Lehmann's bounds on two ¹Σ⁺ levels of BeLiH⁶⁺ (line, R = 1 bohr)

Two electrons move in the continuum around fixed nuclei: Be, Li and H lie on a line in that order, with spacing R, where R = 1. In atomic units Ĥ = h₁ + h₂ + 1/r₁₂, with h = −∇²/2 − 4/r_Be − 3/r_Li − 1/r_H. Energies omit the nuclear repulsion, 3/1 + 12/1 + 4/2 = 17. The point group is C∞v, of whose rotations about the z axis only multiples of 45° are used to sort the states. In the sector ¹Σ⁺ (totally symmetric), the levels are E₀ ≤ E₁ ≤ …, with each multiplet counted once. Enclose the lowest few together.

Energy bounds are rounded outwards (lower ones and ρ down, upper ones up), and certified gaps are rounded up. The height above E₀ and its percentage come from the printed bounds.

The states of h below −1.57 are counted by the eigenvalues above 1 of its Birman–Schwinger kernel. Expanding that in 1950 Sturmians, with a bound on the rest, shows that eigenvalue number 30 is at most 0.983, so there are only 29: 9×σ + 6×π + 3×δ + φ. Gaussian orbitals |i⟩ approximate those, and 3×σ + 2×π more allow for correlation. Bounds on their residuals prove h ≥ Σ eᵢ|i⟩⟨i| − 1.57(1 − P), where P projects on all 36. These are the main ones used below, with their radius about the centre of charge, their mean inverse distance from each kind of centre (which shows where they sit) and their e:

orbital | √⟨r²⟩ | ⟨1/r_Be⟩ | ⟨1/r_Li⟩ | ⟨1/r_H⟩ | e
1σ | 0.697 | 3.70 | 1.24 | 0.55 | −11.710
2σ | 0.674 | 1.44 | 2.99 | 0.94 | −8.984
3σ | 1.39 | 0.82 | 1.11 | 1.42 | −4.608
4σ | 1.4 | 1.13 | 0.81 | 0.59 | −4.180
5σ | 1.6 | 0.93 | 1.01 | 0.59 | −3.670
6σ | 2.2 | 0.66 | 0.69 | 0.80 | −2.440

Without repulsion a configuration has its bare energy, the sum of its e. A state with an electron outside P is only known to lie above −11.710 − 1.57 = −13.280, a ceiling on every bound from these orbitals. Bazley's projection restores part of the repulsion: by Cauchy–Schwarz, 1/r₁₂ is at least the operator that is (Q r₁₂ Q)⁻¹ on a set Q of configurations and 0 elsewhere, so that replacement lowers every level.

Alone in Q, a configuration is lifted by 1/⟨r₁₂⟩, which is less than its true ⟨1/r₁₂⟩, while the others stay at their bare energies. The lowest few are:

sector | configuration | bare | ⟨r₁₂⟩ | bare + 1/⟨r₁₂⟩ | ⟨1/r₁₂⟩
¹Σ⁺ | (1σ)² | −11.710 − 11.710 = −23.420 | 0.6121 | −21.79 | 2.28
¹Σ⁺ | 1σ 2σ | −11.710 − 8.984 = −20.694 | 0.9016 | −19.58 | 1.57
¹Σ⁺ | (2σ)² | −8.984 − 8.984 = −17.968 | 0.7851 | −16.69 | 1.83
¹Σ⁺ | 1σ 3σ | −11.710 − 4.608 = −16.318 | 1.610 | −15.70 | 0.883
¹Σ⁺ | 1σ 4σ | −11.710 − 4.180 = −15.890 | 1.364 | −15.16 | 1.01
¹Σ⁺ | 1σ 5σ | −11.710 − 3.670 = −15.380 | 1.472 | −14.70 | 0.931
¹Σ⁺ | 1σ 6σ | −11.710 − 2.440 = −14.150 | 2.300 | −13.72 | 0.660

That projection supplies a ρ ≤ Eₙ. Take the lowest n Ritz functions ψ of K correlated Gaussians, with upper bounds λ and residuals r = (Ĥ − λ)ψ. If their matrix of (Ĥ − x)(Ĥ − ρ) has k negative eigenvalues, then at least k levels lie between x and ρ, so Eₙ₋ₖ > x. That is Lehmann's bound. Even with half its kinetic energy, h is certified to stay above −22. So with T the electrons' kinetic energy and any s > 0, Ĥ + c ≥ (T + s)/2 for c = 44 + s/2. Dividing the product by Ĥ + c gives a weighted bound, in which (ρ + c)μ takes the place of ‖r‖² when x is near λ, for a certified μ ≥ 2⟨r|(T + s)⁻¹|r⟩. For comparison, "one by one" estimates the gap from applying that to single functions from the top down, each taking as its ρ the better of the result for the level above and Bazley's bound on it.

¹Σ⁺ has 12·13/2 (σ⊗σ) + 8·9/2 (π⊗π) + 3·4/2 (δ⊗δ) + 1·2/2 (φ⊗φ) = 121 configurations. With Q made from the lowest orbitals:

orbitals | size of Q | E₀ ≥ | E₁ ≥ | E₂ ≥
1 | 1 | −21.787 | −20.694 | −17.968
2 | 3 | −21.719 | −19.452 | −16.598
4 | 4 | −21.712 | −19.451 | −16.594
5 | 7 | −21.705 | −19.417 | −16.583
7 | 16 | −21.666 | −19.392 | −16.525
13 | 22 | −21.661 | −19.388 | −16.519
18 | 47 | −21.648 | −19.368 | −16.509
29 | 73 | −21.644 | −19.366 | −16.494
31 | 94 | −21.608 | −19.309 | −16.439
36 | 121 | −21.518 | −19.258 | −16.378

Take n = 2, ρ = −16.378, s = 10 and c = 49. In brackets is each Ritz value's gap to its weighted lower bound, with both rounded outwards:

K | λ₀ | λ₁ | seconds
8 | −21.220 (2.104) | −18.880 (3.789) | 0.4
16 | −21.325 (0.483) | −19.043 (1.222) | 0.9
32 | −21.352 (0.092) | −19.088 (0.295) | 1.9
64 | −21.357 (0.014) | −19.098 (0.035) | 5.2
128 | −21.3585 (0.0012) | −19.0996 (0.0031) | 15
256 | −21.35859 (0.00012) | −19.09969 (0.00032) | 54

At K = 256, the certified gaps compare with the estimates from the matrix's diagonal alone:

level | ‖r‖²/(ρ − λ) | unweighted gap | μ(ρ + c)/(ρ − λ) | weighted gap | one by one
E₀ | 1.91/4.98059 ≈ 0.38 | 0.39 | 1.57×10⁻⁵·32.622/4.98059 ≈ 0.00010 | 0.00012 | 0.00021
E₁ | 2.02/2.72169 ≈ 0.74 | 0.75 | 2.62×10⁻⁵·32.622/2.72169 ≈ 0.00031 | 0.00032 | 0.00031

level | leading configurations (uncertified) | best enclosure | height above E₀
E₀ | (1σ)² 93%, 1σ 2σ 5% | [−21.35871, −21.35859] | —
E₁ | 1σ 2σ 92%, (1σ)² 5% | [−19.10001, −19.09969] | [2.25858, 2.25902] (±0.0097%)